Certified bond orders and charges of a C₁₂H₁₀ hydrocarbon with one square and one pentagon in the extended Hubbard model

The molecule is C₁₂H₁₀, with the SMILES C=CC1=CC(C2=CC=C2)=CC1=C. Its 12 carbons, numbered in that order, have one π orbital each, and the 13 bonds are 1–2–…–9, 10–11–12, 3–11, 5–10 and 6–9. The Hamiltonian is H = −t Σ hᵢⱼ + U Σ nᵢ↑nᵢ↓ + V Σ (nᵢ − 1)(nⱼ − 1), where hᵢⱼ = Σσ (c†ᵢσ cⱼσ + h.c.) hops along a bond. Here t = 1, U = 3 and V = 0.5 on the bonds, so energies are in units of t.

Consider the lowest state of this finite lattice model with 12 π electrons and total spin S = Sᶻ = 0, or the equal mixture if there are several. We bound its expectation values of 12 local operators X, such as h₁₂, n₁₀, n₁₂↑n₁₂↓ and S₁·S₂. A bond's order is ⟨hᵢⱼ⟩/2.

Bounds are rounded outwards (lower ones down, upper ones up, after a tiny safety margin that can shift even round values). Ratios and percentages come from the printed numbers.

The Hückel levels are −2.398, −2.023, −1.298, −1.066, −0.488, 0 (twice), 0.318, 1.025, 1.611, 2.053 and 2.267, so 12 free electrons leave an open shell, with two in the two orbitals at 0. A Lanczos vector of spin 0 over 853,776 determinants shows that the lowest singlet has ⟨H⟩ ≤ −8.8415, against −7.8411 for the best determinant found, a correlation energy of 1.0004. So that singlet's ⟨X⟩ lies between the least and greatest values over all moments that obey its ceiling on ⟨H⟩, make ⟨A†B⟩ a positive semidefinite matrix, and have ⟨A†Z⟩ = 0 for Z = Σnᵢ − 12 and the total Sᶻ and S⁺. They are also invariant under spin rotations and the symmetry (7↔9). A and B run over 1, cᵢσ, nᵢ, nᵢ↑nᵢ↓, cᵢ↑cᵢ↓ and the spins Sᵢ and the families below, together with adjoints, spin-rotated images and i ↔ j.

level | added | moments | ⟨H⟩ ≥ | room under the ceiling | room/correlation energy | seconds for all X
1 | nᵢ↓cᵢ↑ on the 12 atoms | 580 | −10.6843 | 1.8428 | 184% | 5.5
2 | c†ᵢσ cⱼσ′ and cᵢσ cⱼσ′ on the 13 bonds | 1281 | −9.9782 | 1.1367 | 114% | 37
3 | Sᶻᵢcⱼ↑ + S⁻ᵢcⱼ↓ on the 13 bonds | 1855 | −9.3610 | 0.5195 | 52% | 78
4 | stationarity conditions, ⟨[H, A†B]⟩ = 0, true of any eigenstate, for A and B of the form cᵢ↑ or nᵢ↓cᵢ↑ | 2064 | −9.3608 | 0.5193 | 52% | 140

Each end of each interval on ⟨X⟩ has its own verified certificate.

X | level 1 | level 2 | level 3 | level 4 | symmetry-averaged trial state
h₁₂ | [−0.79, 2.01] | [−0.24, 2.01] | [0.414, 1.985] | [0.415, 1.985] | 1.547
h₂₃ | [−0.93, 1.99] | [−0.52, 1.90] | [−0.092, 1.663] | [−0.092, 1.662] | 0.775
h₃₄ | [−0.90, 2.01] | [−0.33, 1.97] | [0.322, 1.861] | [0.325, 1.860] | 1.387
h₃,₁₁ | [−0.92, 1.94] | [−0.54, 1.80] | [−0.090, 1.545] | [−0.083, 1.543] | 0.623
h₄₅ | [−0.92, 2.00] | [−0.49, 1.90] | [−0.016, 1.683] | [−0.012, 1.681] | 0.741
h₁₂ − h₃,₁₁ | [−1.89, 2.69] | [−1.30, 2.24] | [−0.553, 1.783] | [−0.552, 1.775] | 0.924
n₁₀ | [0.12, 1.89] | [0.32, 1.71] | [0.555, 1.499] | [0.683, 1.352] | 1.032
n₁₂ | [0.05, 1.91] | [0.25, 1.69] | [0.491, 1.426] | [0.644, 1.280] | 0.955
n₃↑n₃↓ | [−0.01, 0.85] | [−0.01, 0.69] | [0.003, 0.512] | [0.021, 0.421] | 0.175
n₁₂↑n₁₂↓ | [−0.01, 0.91] | [−0.01, 0.69] | [−0.001, 0.450] | [0.000, 0.374] | 0.095
S₁·S₂ | [−0.76, 0.76] | [−0.75, 0.26] | [−0.695, 0.019] | [−0.695, 0.019] | −0.476
S₃·S₁₁ | [−0.73, 0.73] | [−0.63, 0.26] | [−0.470, 0.160] | [−0.469, 0.159] | −0.059

No level proves that bond 1–2 has a higher order than 3–11, that atom 10 has a negative π charge or that atom 12 has a positive π charge, as in the trial state. Subtracting level 4's intervals of h₁₂ and h₃,₁₁ would give [−1.128, 2.068], 1.37 times as wide as bounding the difference itself. Stationarity narrows the intervals by 0% for S₁·S₂ up to 32% for n₁₂.

A worse trial state raises the ceiling. At level 3 the interval for h₃,₁₁ then grows like this:

ceiling raised by | room | interval | width/√room
0 | 0.5195 | [−0.090, 1.545] | 2.3
0.5 | 1.0195 | [−0.475, 1.778] | 2.2
2 | 2.5195 | [−1.190, 1.998] | 2.0
8 | 8.5195 | [−2.001, 2.001] | 1.4

From the first row to the third, the width goes as the room to the power 0.42.